An electron around a charged core in a spherical shell with a Robin wall: local-energy bounds

In effective atomic units, H = −½∇² − 1/r acts in the 3D continuum region 1 < r < 4, with ψ = 0 at r = 1 and ∂ψ/∂r = 0.25ψ at r = 4. Bound E, the lowest level with ℓ = 2, from both sides. Levels are counted within that sector.

Bounds, including intermediate ones, are rounded outwards (lower ones down, upper ones up). Gaps and shortfalls come from the printed numbers.

Since −1/r ≥ −1, and the lowest level without it is at least 0.1974, E ≥ −0.8026.

Put r = 1 + 3x and write the radial function as f(x)/r. On 0 < x < 1,
  Hf = [−(1 + 6x + 9x²)f″ + (36 − 54x)f]/(18 + 108x + 162x²).
The boundary conditions are f(0) = 0 and f′(1) = (3/2)f(1). If f > 0 inside, E lies between the extremes of the local energy e = Hf/f (Barta). For e to stay finite, f needs f″(0) = 0.

For f = a₀ + a₁x + a₂x² + a₃x³ that means a₀ = 0, a₂ = 0 and 3a₀ + a₁ − a₂ − 3a₃ = 0, so f = 3x + x³ = x(3 + x²). Then e = (17 − 33x − 3x² − 9x³)/(9 + 54x + 84x² + 18x³ + 27x⁴), which is least at x = 1 and greatest at x = 0, so −7/48 ≤ E ≤ 17/9.

Degree 5 allows:
  f = x(1 + 5x² − 7x³ + 3x⁴) = x + 5x³ − 7x⁴ + 3x⁵,
  f′ = 1 + 15x² − 28x³ + 15x⁴,
  f″ = 30x − 84x² + 60x³,
  (18 + 108x + 162x²)·Hf = 6x − 150x² + 354x³ − 126x⁴ − 54x⁵ − 162x⁶,
  e = (1 − 25x + 59x² − 21x³ − 9x⁴ − 27x⁵)/(3 + 18x + 42x² + 69x³ + 18x⁴ − 135x⁵ + 81x⁶).
Expand both polynomials in x^j(1 − x)^(6 − j):
j | numerator | denominator | ratio
0 | 1 | 3 | 0.333
1 | −19 | 36 | −0.528
2 | −51 | 177 | −0.288
3 | −15 | 477 | −0.031
4 | 47 | 702 | 0.067
5 | 9 | 384 | 0.023
6 | −22 | 96 | −0.229
The denominators are positive, so f has no other zero and e is a weighted mean of the ratios. Rows 1 and 0, rounded outwards, prove −0.528 ≤ E ≤ 0.334. Subdivision sharpens that to −0.230 ≤ E ≤ 0.334, with e least at x = 1.

Degree 8 does better:
  f = x(1 + 6x² − 17x³ + 30x⁴ − 33x⁵ + 20x⁶ − 5x⁷) = x + 6x³ − 17x⁴ + 30x⁵ − 33x⁶ + 20x⁷ − 5x⁸,
  f′ = 1 + 18x² − 68x³ + 150x⁴ − 198x⁵ + 140x⁶ − 40x⁷,
  f″ = 36x − 204x² + 600x³ − 990x⁴ + 840x⁵ − 280x⁶,
  (18 + 108x + 162x²)·Hf = −66x² + 516x³ − 1710x⁴ + 1698x⁵ + 1342x⁶ − 3378x⁷ + 1260x⁸ + 270x⁹,
  e = (−33x + 258x² − 855x³ + 849x⁴ + 671x⁵ − 1689x⁶ + 630x⁷ + 135x⁸)/(9 + 54x + 135x² + 171x³ − 162x⁴ − 54x⁵ + 828x⁶ − 1638x⁷ + 1350x⁸ − 405x⁹).
Expand both polynomials in x^j(1 − x)^(9 − j):
j | numerator | denominator | ratio
0 | 0 | 9 | 0.000
1 | −33 | 135 | −0.244
2 | −6 | 891 | −0.007
3 | 27 | 3384 | 0.008
4 | −711 | 7857 | −0.090
5 | −1189 | 11340 | −0.105
6 | −433 | 10917 | −0.040
7 | −252 | 6138 | −0.041
8 | −331 | 2016 | −0.164
9 | −34 | 288 | −0.118
Rows 1 and 3, rounded outwards, prove −0.245 ≤ E ≤ 0.008. Subdivision sharpens that to −0.127 ≤ E ≤ 0.000, with e least near x = 0.94.

The next level in the sector is Δ ≈ 1.36 higher. Polynomials fitted to flatten e about a numerical solution's energy, checked exactly, give:
degree | lower | upper | gap/Δ | seconds
5 | −0.32 | 0.17 | 0.36 | 0.007
7 | −0.150 | −0.050 | 0.074 | 0.009
9 | −0.113 | −0.094 | 0.014 | 0.01
11 | −0.1054 | −0.1021 | 0.0024 | 0.02
14 | −0.10388 | −0.10366 | 1.6e-4 | 0.02
17 | −0.103781 | −0.103767 | 1.0e-5 | 0.03
21 | −0.10377407 | −0.10377380 | 2.0e-7 | 0.05

At E ≈ −0.10377 the eigenfunction's series begins x + 6.31x³ − 22.5x⁴ + 76.7x⁵, and f begins x + 6x³ − 17x⁴ + 30x⁵. The printed f of degree 8 has ⟨r⟩ ≈ 3.375, against 3.389 for the eigenfunction (both uncertified). Its bounds are 0.093 Δ apart, while its mean energy is only 2.1e-4 Δ above E (from unrounded values). The comparison bound falls short of the best upper bound by 0.51 Δ (potential's minimum).

The sector's lowest level of H + g/r is concave in g, with slope ⟨1/r⟩. Local-energy bounds put it above −0.073443 at g = 0.1, above −0.134156 at g = −0.1 and below −0.103773 at g = 0. The two chords give 0.30330 ≤ ⟨1/r⟩ ≤ 0.30383.